When do the charges 1 and −1 bind the state (0,1,4)?

An electron in ℝ³ has H = −½Δ − 1/r_A + 1/r_B in atomic units, with A and B fixed R apart. In ξ = (r_A+r_B)/R and η = (r_B−r_A)/R, that state has axial angular momentum m = 4, no node in ξ and one node in η. We enclose the critical distance R* beyond which its energy E is negative.

Bounds are rounded outwards (lower ones down, upper ones up). Gaps and percentages come from the printed bounds, and the last table's shares are rounded down.

Far apart it is A's n = 6 parabolic state with n₁ = 0 and n₂ = 1, and E ≈ −1/72 + 1/R + 9/R², whose first two terms cancel at R = 72. By scaling, a level once bound stays so as R grows. At zero energy, 2r_Ar_B·H splits into X = −∂(ξ²−1)∂ + 16/(ξ²−1) and Y = −∂(1−η²)∂ + 16/(1−η²) − 2Rη. X is the hyperbolic plane's Laplacian, with the spectrum [¼, ∞). So there are infinitely many levels with one η node if Y's second eigenvalue β is under −¼, and none otherwise.
On series Σ (2l+1)uₗPₗ⁽⁴⁾(η) of associated Legendre functions, Y has the form Σ C(l+4,8)[(2l+1)(l²+l−2R)uₗ² + 2R(l+5)(uₗ−uₗ₊₁)²], C being a binomial. Dropping squares lowers every eigenvalue, setting coefficients to zero raises it, and the negative pivots of Gaussian elimination count a form's negative eigenvalues. Forms are shown rounded, but their pivots come from the exact ones.

Take R = 49, and drop the squares that reach l ≥ 13. Y + 0.25 leaves a tail ≥ 84.2 and this matrix:
l | diagonal | to l+1 | pivot
4 | 182.3 | −882 | 182
5 | 2995 | −8820 | −1274
6 | 24716 | −48510 | 85792
7 | 139219 | −194040 | 111790
8 | 607984 | −630630 | 271177
9 | 2.207×10⁶ | −1765764 | 740332
10 | 6.953×10⁶ | −4414410 | 2.74×10⁶
11 | 1.957×10⁷ | −10090080 | 1.25×10⁷
12 | 2.883×10⁷ | – | 2.07×10⁷
With one negative pivot, β ≥ −0.25, so R* ≥ 49.

Take R = 51, and zero the coefficients with l ≥ 13. Y + 0.25 leaves this matrix:
l | diagonal | to l+1 | pivot
4 | 182.3 | −918 | 182
5 | 2995 | −9180 | −1629
6 | 24716 | −50490 | 76441
7 | 139219 | −201960 | 105870
8 | 607984 | −656370 | 222719
9 | 2.207×10⁶ | −1837836 | 272509
10 | 6.953×10⁶ | −4594590 | −5.44×10⁶
11 | 1.957×10⁷ | −10501920 | 2.35×10⁷
12 | 5.027×10⁷ | – | 4.56×10⁷
With 2 negative pivots, β < −0.25, so R* < 51.

With R tuned, longer cuts close in on R*:
Legendre terms | R* ≥ | R* < | gap/R* | time
3 | 28.1 | none | – | 2 ms
5 | 37.0 | 57.8 | 42% | 4 ms
7 | 46.9 | 50.3 | 6.8% | 5 ms
9 | 49.854 | 49.901 | 0.094% | 5 ms
11 | 49.89495 | 49.89512 | 0.00034% | 8 ms
13 | 49.8950993 | 49.8950996 | 6.0×10⁻⁷% | 6 ms
The estimate 72 was 44% too large. Only the dipole moment matters, so for any pair ±q its critical value is between 126.8 and 126.9 debye, at 2.541746 debye to the atomic unit.

Past 49.9, separation at E < 0 encloses the energy:
R | E | share of −1/72, at least | large-R series
55 | [−7.16×10⁻⁵, −7.15×10⁻⁵] | 0.51% | 0.00727
65 | [−0.000739, −0.000738] | 5.3% | 0.00363
80 | [−0.00222, −0.00221] | 15% | 1.74×10⁻⁵
100 | [−0.00406, −0.00405] | 29% | −0.00299
150 | [−0.00710, −0.00709] | 51% | −0.00682
250 | [−0.00980, −0.00979] | 70% | −0.00974